Sums of squares for the gap of a 4-state chain with a matrix-product ground state

On an infinite chain with the states |0⟩, |1⟩, |2⟩, |3⟩, Ω has amplitudes ⋯A(s₁)A(s₂)⋯, where
A(0) = [[2,2], [1,1]]
A(1) = [[1,0], [1,−2]]
A(2) = [[1,2], [−2,0]]
A(3) = [[1,1], [−2,−1]]
In H = Σhᵢ, each h projects 2 adjacent sites on the kernel of their density matrix in Ω. Bound the bulk gap Δ.

All bounds are rounded outwards (lower ones down, upper ones up). The percentage width comes from the printed bounds, as does the percentage after “at least”, which is rounded down.

The entries of A(s₁)A(s₂) give the 2-site states that occur in Ω:
(1,1): 6|00⟩ + 4|01⟩ − 2|02⟩ − 2|03⟩ + 2|10⟩ + |11⟩ + |12⟩ + |13⟩ + 4|20⟩ + 3|21⟩ − 3|22⟩ − 3|23⟩ + 3|30⟩ + 2|31⟩ − |32⟩ − |33⟩
(1,2): 6|00⟩ − 4|01⟩ + 4|02⟩ + 2|10⟩ + 2|12⟩ + |13⟩ + 4|20⟩ − 4|21⟩ + 2|22⟩ − |23⟩ + 3|30⟩ − 2|31⟩ + 2|32⟩
(2,1): 3|00⟩ + 2|01⟩ − |02⟩ − |03⟩ − |11⟩ + 5|12⟩ + 5|13⟩ − 4|20⟩ − 2|21⟩ − 2|22⟩ − 2|23⟩ − 5|30⟩ − 3|31⟩
(2,2): 3|00⟩ − 2|01⟩ + 2|02⟩ + 4|11⟩ + 2|12⟩ + 3|13⟩ − 4|20⟩ − 4|22⟩ − 2|23⟩ − 5|30⟩ + 2|31⟩ − 4|32⟩ − |33⟩
They span 4 of 16 dimensions. Products of length 1 span all 2×2 matrices and 2 sites have exactly 4 zero-energy states. So on any longer stretch those differ only by their end indices, and Ω is the infinite chain's only one. The range of h is the orthogonal complement, spanned by these vectors:
|01⟩ + |02⟩ + |03⟩
|03⟩ + |10⟩ − |11⟩ − |32⟩
|13⟩ + |23⟩ + |31⟩ + |32⟩ − |33⟩
|03⟩ − |10⟩ + |13⟩ + |20⟩ − |22⟩ + |23⟩ + |33⟩
|00⟩ − |10⟩ − |12⟩ − |20⟩ − |22⟩ + |23⟩ + |30⟩ − |31⟩
|02⟩ − |03⟩ − |12⟩ + |13⟩ − |20⟩ + |21⟩ + |30⟩ − |31⟩
|11⟩ + |12⟩ + |21⟩ + |22⟩ + 2|33⟩
|02⟩ + |10⟩ − |11⟩ + |12⟩ − |13⟩ + |21⟩ − |30⟩ + |31⟩ + |32⟩
|02⟩ − |10⟩ − |11⟩ + |13⟩ + |21⟩ + |22⟩ − |23⟩ + |31⟩ + |33⟩
|13⟩ + |20⟩ + |21⟩ + 2|22⟩ − |30⟩ − |32⟩
|01⟩ + |02⟩ − |03⟩ − |12⟩ + |20⟩ − |21⟩ − |22⟩ + |23⟩ − |30⟩ + |33⟩
|10⟩ + |11⟩ − |12⟩ + |21⟩ + |22⟩ − |23⟩ − |30⟩ − |31⟩ + |32⟩ − |33⟩

The transfer map E(X) = ΣA(s)XA(s)ᵀ is [[7,7,7,9], [−1,−1,−4,1], [−1,−4,−1,1], [10,1,1,6]] on X₁₁,X₁₂,X₂₁,X₂₂. From (x − 3)(x − 16)(x² + 8x + 27) = 0 its top eigenvalue is λ = 16, with left eigenvector L = [[208,79], [79,203]] and right R = diag(1, 1). The next in modulus is 5.196e^(±0.78πi), so the correlation length is 0.889.

One site has density matrix [[2702,134,763,−93], [134,1381,−593,−29], [763,−593,1536,962], [−93,−29,962,957]]/6576. A single mode Σₓe^(ikx)(Oₓ − ⟨O⟩)Ω is orthogonal to Ω, so Δ is at most its energy f/S, where f and S are the Fourier sums over all x of ⟨O₀†HOₓ⟩ and of the connected Cₓ = ⟨O₀†Oₓ⟩. Cₓ and S come from unrounded values. The 9 best distinct bounds from the |s⟩⟨t|, with k the best multiple of π/2 or π/3 for each O:
O | ⟨O⟩ | C₀, C₁, C₂ | f | k | S | Δ ≤
|0⟩⟨0| | 0.411 | 0.242, 0.0623, −0.0260 | 0.263 + 0.164 cos k | 2π/3 | 0.220 | 0.823
|0⟩⟨1| | 67/3288 | 0.210, −0.000415, −0.0113 | 0.2527 − 0.001969 cos k | π/2 | 0.2320 | 1.09
|0⟩⟨2| | 0.116 | 0.220, −0.00837, 0.0170 | 0.266 − 0.00503 cos k | π | 0.264 | 1.03
|0⟩⟨3| | −31/2192 | 0.145, 0.00284, 0.00728 | 0.174 + 0.0115 cos k | π | 0.156 | 1.05
|1⟩⟨1| | 0.210 | 0.166, −0.0108, −0.000866 | 0.219 + 0.0160 cos k | π | 0.181 | 1.13
|1⟩⟨2| | −0.0902 | 0.225, −0.0336, 0.00775 | 0.327 − 0.0177 cos k | π | 0.306 | 1.13
|1⟩⟨3| | −29/6576 | 0.146, −0.0151, 0.00528 | 0.217 − 0.0132 cos k | π | 0.190 | 1.22
|2⟩⟨0| | 0.116 | 0.397, −0.00837, 0.0170 | 0.515 + 0.00383 cos k | π | 0.441 | 1.16
|2⟩⟨1| | −0.0902 | 0.202, −0.0336, 0.00775 | 0.2931 − 0.01801 cos k | π | 0.2827 | 1.11
Optimizing a plane wave of one tensor B that replaces the A's on 1, 2, 3, 4 sites (12, 48, 192, 768 parameters, 5 s) gives Δ ≤ 0.264, 0.248, 0.247, 0.247 at k = 7π/8, 43π/48, 43π/48, 43π/48.

Lower bounds. Let εₘ be the least nonzero level of m consecutive terms with open ends. Terms more than 1 apart commute, so their products are ≥ 0, and ‖h‖ ≤ 1. Squaring the block and adding its translates, as Knabe did, then gives Δ ≥ (mεₘ − 1)/(m − 1), which no length below makes positive. More flexibly, a semidefinite program makes Σᵢⱼhᵢhⱼ/(m − |i − j|) − γΣhᵢ/m + Y⊗1 − 1⊗Y ≥ 0 on the block, where Y acts on the excited states of m − 1 terms, within each class of strings that they connect. Over all translates Y cancels and only distant products are missing, so H² ≥ γH and Δ ≥ γ.
m | largest matrix | εₘ ≥ | unknowns in Y | γ | seconds
2 | 64 | 0.3313 | 78 | 0.0470 | 0.06
3 | 256 | 0.2881 | 1830 | 0.230 | 5

What mattered at m = 3. Each version of that inequality is limited by a worst block state (uncertified), whose products at distance 0, 1, … add up to about the best γ, in units of its energy. With Y = 0 it has 24, 53, 23% of its energy on successive terms, whereas Y forces equal shares.
version | products by distance | γ
Y = 0 | 1.000, −1.079, 0.066 | none
no products beyond distance 1 | 1.0000, −0.9136 | 0.0863
full | 1.000, −0.824, 0.055 | 0.230

So 0.230 ≤ Δ ≤ 0.247, a width of 6.9% of the upper bound. The level ε₃ exceeds Δ by at least 16%. A ring of 7 sites has gap 0.247 (uncertified).